A ring of 12 squares around 2/5 of a flux quantum

· A B C
D E F ·
G ○ H I
J K L ·

A flux f = 2/5 threads the hole ○, and the lettered unit squares are field-free, with Neumann walls. Bound the lowest eigenvalue λ₁ of the continuum magnetic Laplacian.

Bounds, including those on the difference between two levels, are rounded outwards (lower ones down, upper ones up). Gaps and that difference come from the printed bounds.

For an upper bound, let ψ have constant modulus, and let its phase change only across the strips from the hole to the outside: G and K of length 1; AE and HI of length 2. They add like resistors, to Σ1/length = 3, so λ₁ ≤ (4π/5)²/(12×3) ≤ 0.176.

From below, split ψ into its means on the squares and a remainder, which costs at least π². That gives 1/λ₁ ≤ 1/a + 1/π², where a is the lowest level of the squares' graph Laplacian, with the phase 4π/5 on JK. Less 0.0593, that matrix has these Gaussian pivots:

square | neighbours | diagonal | pivot
A | B E | 1.9407 | 1.941
B | A C F | 2.9407 | 2.425
C | B | 0.9407 | 0.528
D | E G | 1.9407 | 1.941
E | A D F | 2.9407 | 1.715
F | B E H | 2.9407 | 1.099
G | D J | 1.9407 | 1.115
H | F I L | 2.9407 | 1.904
I | H | 0.9407 | 0.415
J | G K | 1.9407 | 0.908
K | J L | 1.9407 | 0.839
L | H K | 1.9407 | 0.0017

All 12 are positive, so a > 0.0593 and λ₁ ≥ 0.0589. On Crouzeix–Raviart triangles of diameter h:

h | edges | Liu's bound | linear Ritz | gap/Ritz | time
1 | 83 | 0.0681 | 0.0916 | 26% | 10 ms
1/2 | 310 | 0.0736 | 0.0831 | 11% | 20 ms
1/4 | 1196 | 0.0761 | 0.0800 | 4.9% | 40 ms
1/8 | 4696 | 0.0772 | 0.0788 | 2.0% | 0.2 s

Given Liu's bound on a higher level, Lehmann–Goerisch with quartic elements encloses two.

f | graph bound | given | λ₁ | λ₂ | strips' bound
1/16 | 0.00164 | λ₃ ≥ 0.598 | 0.002180 to 0.002181 | 0.3858 to 0.3859 | π²/2304 ≤ 0.00429
1/8 | 0.00657 | λ₃ ≥ 0.608 | 0.008668 to 0.008669 | 0.3652 to 0.3653 | π²/576 ≤ 0.0172
1/4 | 0.0255 | λ₃ ≥ 0.633 | 0.03370 to 0.03371 | 0.3031 to 0.3033 | π²/144 ≤ 0.0686
3/8 | 0.0533 | λ₃ ≥ 0.65 | 0.07046 to 0.07047 | 0.2371 to 0.2372 | π²/64 ≤ 0.155
2/5 | 0.0589 | λ₃ ≥ 0.652 | 0.07798 to 0.07799 | 0.2258 to 0.2259 | 4π²/225 ≤ 0.176
7/16 | 0.0665 | λ₃ ≥ 0.654 | 0.08794 to 0.08796 | 0.2117 to 0.2118 | 49π²/2304 ≤ 0.210
1/2 | 0.0726 | λ₃ ≥ 0.656 | 0.09591 to 0.09592 | 0.2010 to 0.2011 | π²/36 ≤ 0.275

At f = 1/2 they avoid crossing by 0.105 to 0.106, and the lower quartic state has these probabilities, in percent and uncertified:

   · 13.2 15.2 17.6
 6.5 10.3 12.2    ·
 2.2    ○  8.1  9.4
 0.1  1.0  4.2    ·